Free energy of the spin-½ Heisenberg antiferromagnet in a field on the medial bow-tie lattice with two types of bond at T = 4

The infinite medial bow-tie lattice has sites A to E in each cell (x,y). With a bare letter meaning cell 0, the bonds of type 1 are the translates of A–B, A–C, A–D(0,−1), A–E(0,−1), B–C(−1,0), B–D, C–E and D–E(−1,0); those of type 2 are the translates of B–C and D–E. Each site has Pauli matrices σ = (X, Y, Z), and H is the sum of σᵢ·σⱼ over bonds of type 1, (1/2) σᵢ·σⱼ over bonds of type 2 and −2 Zᵢ over sites. Bound f = −T ln tr e^(−H/T) per site.

Bounds are rounded outwards (lower ones down, upper ones up). Gaps and their scale Δ come from the printed numbers, and Δ is rounded up.

Cover the lattice with copies of a tile of N sites. The product of their Gibbs states gives Nf ≤ −T ln tr e^(−H_tile/T) + ⟨cut bonds⟩ (Gibbs–Bogoliubov). For a lower bound, put bonds related by H's symmetries in one class, and divide each coupling in the tile by the share of its class that the tiles keep. H is then the mean of that tiling's symmetric images, and as f is concave in H, Nf is at least the scaled tile's free energy.

The tile 1 = C(−1,0), 2 = E(−1,0), 3 = A, 4 = B, 5 = D has these levels, with Sᶻ = ΣZᵢ/2.
total spin 1/2: the characteristic polynomial has the factor E³ + 13E² + 35E − 17, and the levels are −8.806, −4.612, −3, 0.419, 1
total spin 3/2: the characteristic polynomial has the factor E³ + E² − 13E − 5, and the levels are −3.962, −0.378, 1, 3.340
total spin 5/2: 5
These are without the field, which adds −4 Sᶻ.
With them unrounded, the trace is e^(2.70) + e^(2.49) + e^(1.70) + e^(1.65) + e^(1.59) + … ≈ 76.43, and the cut bonds add 0.394, so f ≤ −3.3903. It lacks a class of bond, and so gives no lower bound.

These are the bounds from the tiles found to keep the most squared coupling, with times that leave out that search.
N | bonds kept | f ≥ | f ≤ | time
5 | 5 of 10 | – | −3.3903 | 0.03 s
10 | 14 of 20 | −3.8751 | −3.4687 | 0.2 s

Now order the sites by y, then x, then letter. Give each a shield, a few earlier sites, and let h be its bonds to earlier sites plus its field. By strong subadditivity, f is at least the mean over sites of ⟨h⟩ − T[S(site and shield) − S(shield)]. Each term alone is at least −T ln λmax(R), where R is e^(−h/T) traced over the site.
A has the earlier neighbours E(0,−1), D(0,−1), and R has eigenvalues 2.255, 2.310, 2.900, 3.539. Its shield then grows by C(−1,0), E(−1,0).
B has the earlier neighbours A, C(−1,0), and R has eigenvalues 2.255, 2.310, 2.900, 3.539. Its shield then grows by E(−1,0), D(1,−1).
C has the earlier neighbours B, A, and R has eigenvalues 2.197, 2.259, 2.687, 3.076. Its shield then grows by D(1,−1), E(1,−1).
D has the earlier neighbours B, E(−1,0), and R has eigenvalues 2.255, 2.310, 2.900, 3.539. Its shield then grows by C, D(−1,0).
E has the earlier neighbours D, C, and R has eigenvalues 2.197, 2.259, 2.687, 3.076. Its shield then grows by D(1,−1), E(1,−1).
So −(4/5) ln(3.539 × 3.539 × 3.076 × 3.539 × 3.076) gives f ≥ −4.84. The Markov entropy decomposition instead minimizes that mean over density matrices that agree wherever their images under H's symmetries overlap, with shields grown to k sites. Its gap to the best tiling's f ≤ −3.4687 is given relative to Δ = 0.880, the most that the best lower bound lets f lie below −T ln 2.
k | unknown averages | f ≥ | gap/Δ | time
2 | 31 | −3.7261 | 29% | 0.2 s
3 | 127 | −3.6590 | 22% | 0.2 s
4 | 582 | −3.6524 | 21% | 1 s

These are some uncertified averages in the density matrices that attain those bounds.
average | k = 2 | k = 3 | k = 4
⟨XX⟩ on A, B | −0.256 | −0.240 | −0.237
⟨ZZ⟩ on A, B | −0.205 | −0.190 | −0.189
⟨XX⟩ on B, C(−1,0) | −0.313 | −0.285 | −0.275
⟨ZZ⟩ on B, C(−1,0) | −0.248 | −0.218 | −0.210
⟨XX⟩ on B, D | −0.311 | −0.286 | −0.281
⟨ZZ⟩ on B, D | −0.247 | −0.220 | −0.215
⟨XX⟩ on B, C | −0.066 | −0.059 | −0.061
⟨ZZ⟩ on B, C | −0.030 | −0.017 | −0.018
⟨Z⟩ on A | 0.181 | 0.178 | 0.179

For comparison, the high-temperature series −T ln 2 − (91/20)T⁻¹ + (123/20)T⁻² − (3221/480)T⁻³ is no bound. It is set beside the bounds on f here.
T | k = 3 ≥ | tiles ≤ | series
16 | −11.354 | −11.310 | −11.352
8 | −6.038 | −5.948 | −6.031
4 | −3.659 | −3.468 | −3.631
2 | −2.873 | −2.479 | −2.963
1 | −2.821 | −2.187 | −5.804